Extended Bose–Hubbard model on the face-centred cubic lattice at fixed chemical potential: moment bootstrap

Each site of the infinite face-centred cubic lattice holds any number of bosons, n = b†b. A site has 12 neighbours.
H = −Σ_⟨ij⟩ (b_i†b_j + h.c.) + Σ_⟨ij⟩ n_i n_j + 20 Σ n_i(n_i − 1) − 34 Σ n_i.
Bound e, the lowest energy per site over all particle numbers.

Bounds and proved ranges are rounded outwards (lower ends down, upper ends up). Gaps come from the rounded bounds.

For a first lower bound, dropping (b_i − b_j)†(b_i − b_j) ≥ 0 and n_i n_j ≥ 0 from every bond leaves 20n(n − 1) − 46n on each site. For n = 0, 1, 2, … this convex function starts 0, −46, −52, −18, 56, so e ≥ −52.

Trial states give the upper bounds −30.44 from a mean-field product with ⟨n⟩ = 1.14 and |⟨b⟩| = 0.84; −30.49 from a product of clusters of 4 sites.

The bootstrap works with the moments of a large periodic lattice's ground state, which stays a ground state when averaged over the space group, complex conjugation and the global phase. Let 1 be a neighbour of site 0, and average over the choices. Then
e = −34⟨n⟩ + 20⟨b†²b²⟩ − 12⟨b₀†b₁⟩ + 6⟨n₀n₁⟩.
Minimizing this under constraints that the ground state obeys gives a lower bound. For any operators O, the matrix ⟨O†O′⟩ is positive (positivity), and ⟨[H, O]⟩ = 0 (stationarity). As no O can lower the energy, the matrix G(O, O′) = ½⟨O†[H, O′] + O′†[H, O]⟩ is positive too (stability). For example,
G(b, b) = 34⟨n⟩ − 40⟨b†²b²⟩ + 12⟨b₀†b₁⟩ − 12⟨n₀n₁⟩
G(b†, b†) = −34 + 58⟨n⟩ + 40⟨b†²b²⟩ − 12⟨b₀†b₁⟩ + 12⟨n₀n₁⟩
G(n, n) = 12⟨b₀†b₁⟩
G(b², b²) = 28⟨b†²b²⟩ − 80⟨b†³b³⟩ + 24⟨b₀†²b₀b₁⟩ − 24⟨b₀†²b₁†b₀²b₁⟩
G(b†b², b†b²) = −6⟨b†²b²⟩ − 86⟨b†³b³⟩ − 40⟨b†⁴b⁴⟩ + 24⟨b₀†²b₀b₁⟩ − 12⟨b₀†²b₁†b₀²b₁⟩ + 12⟨b₀†³b₀²b₁⟩ − 12⟨b₀†³b₁†b₀³b₁⟩
G(b†², b†²) = −56 + 416⟨n⟩ + 452⟨b†²b²⟩ + 80⟨b†³b³⟩ − 48⟨b₀†b₁⟩ + 96⟨n₀n₁⟩ − 24⟨b₀†²b₀b₁⟩ + 24⟨b₀†²b₁†b₀²b₁⟩
G(b, b†b²) = −6⟨b†²b²⟩ − 40⟨b†³b³⟩ + 12⟨b₀†²b₀b₁⟩ − 12⟨b₀†²b₁†b₀²b₁⟩

The first rung is positivity for the operators 1, b₀², b₀³, and b, b† and n on site 0 and its 12 neighbours. Later rungs add stationarity and stability, which grow with the moments in use, and these groups of operators with their adjoints (not counting any that the first rung has):
hops (24 operators): b_i†b_j, n_j on bonds at site 0
cubics (122 operators): b_i, n_i b_i, n_i b_j, b_i†b_j² on the hops' bonds
pairs (49 operators): b_i², b_i b_j there
quartics (73 operators): b_i†²b_i², b_i†²b_i b_j, n_i n_j there
integers: ⟨O†(n₀ − m)(n₀ − m − 1)O′⟩ is positive, for m = 0…3 and O of degree 2 or less
Each dual certificate is checked in interval arithmetic. Its residual is controlled by a priori bounds ⟨b†ᵏbᵏ⟩ ≤ 2.2, 2.5, 1.9, 1.1, … for k = 1, 2, …, which follow from G(bᵏ, bᵏ) ≥ 0.

Each row keeps the earlier constraints. Where there was a choice, the first column shows the gap that each candidate would leave, and the best was taken. Gaps to −30.49 are relative to the size of the best trial state's hopping energy, which is 8.44.
gap if added | added | moments | largest matrix | e ≥ | gap | seconds (other candidates excluded)
– | first rung | 11 | 14 | −41.89 | 135% | 0.03
– | stationarity and stability | 38 | 14 | −41.89 | 135% | 0.04
hops 27%, cubics 31%, pairs 135%, quartics 113%, integers 113% | hops | 176 | 38 | −32.78 | 27% | 0.3
cubics 18%, pairs 21%, quartics 12%, integers 27% | quartics | 429 | 111 | −31.49 | 12% | 2
cubics 9.8%, pairs 12%, integers 11% | cubics | 1442 | 111 | −31.32 | 9.8% | 27
pairs 9.8%, integers 9.5% | integers | 1442 | 111 | −31.29 | 9.5% | 19
– | pairs | 1444 | 111 | −31.28 | 9.4% | 36
The last rung has 31 stationarity equations. Its gap is 21% without stability, 15% without hops, 11% without quartics, 11% without cubics, 9.8% without integers, 9.5% without pairs and 9.5% without stationarity.

Some optimal moments of the first and last rungs follow. They are uncertified, and quantities at an optimum use their unrounded values. Extremizing a moment on the last rung, with the energy held below the best trial state's, proves a range for it. A dash marks a first-rung moment that isn't in e, or a range that wasn't calculated.
moment | first rung | last rung | proved range
⟨n⟩ | 1.27 | 1.14 | 1.03 to 1.22
⟨b†²b²⟩ | 0.34 | 0.45 | 0.20 to 0.61
⟨b₀†b₁⟩ | 1.27 | 0.75 | 0.45 to 0.88
⟨n₀n₁⟩ | 1.611 | 1.279 | –
⟨b†³b³⟩ | – | 0.042 | –
At the last optimum, G(b, b†b²)² ≤ G(b, b) G(b†b², b†b²) reads 2.85² ≤ 14.7 × 2.55. The density is strictly between 1 and 2, which excludes a Mott insulator of integer filling. In all, −31.28 ≤ e ≤ −30.49. Fitted to the last rung's moments, the operator A ≈ b₀ + 2.09n₀b₀ − 0.13 Σ_j b_j + 0.034n₀ Σ_j b_j − 0.16 Σ_j n_j b_j has ⟨A†A⟩ = 0.0073 before rounding, against 1.1 for its first term alone, so its square is a nearly tight constraint.

With stationarity, stability, hops, quartics and cubics added, at other chemical potentials:
coefficient of Σ n | e ≥ | trial state's e | ⟨n⟩
−14 | −11.90 | −11.11 | 0.68 to 0.92
−24 | −20.78 | −19.94 | 0.86 to 1.08
−44 | −43.80 | −42.84 | 1.21 to 1.47
−54 | −58.41 | −57.22 | 1.41 to 1.68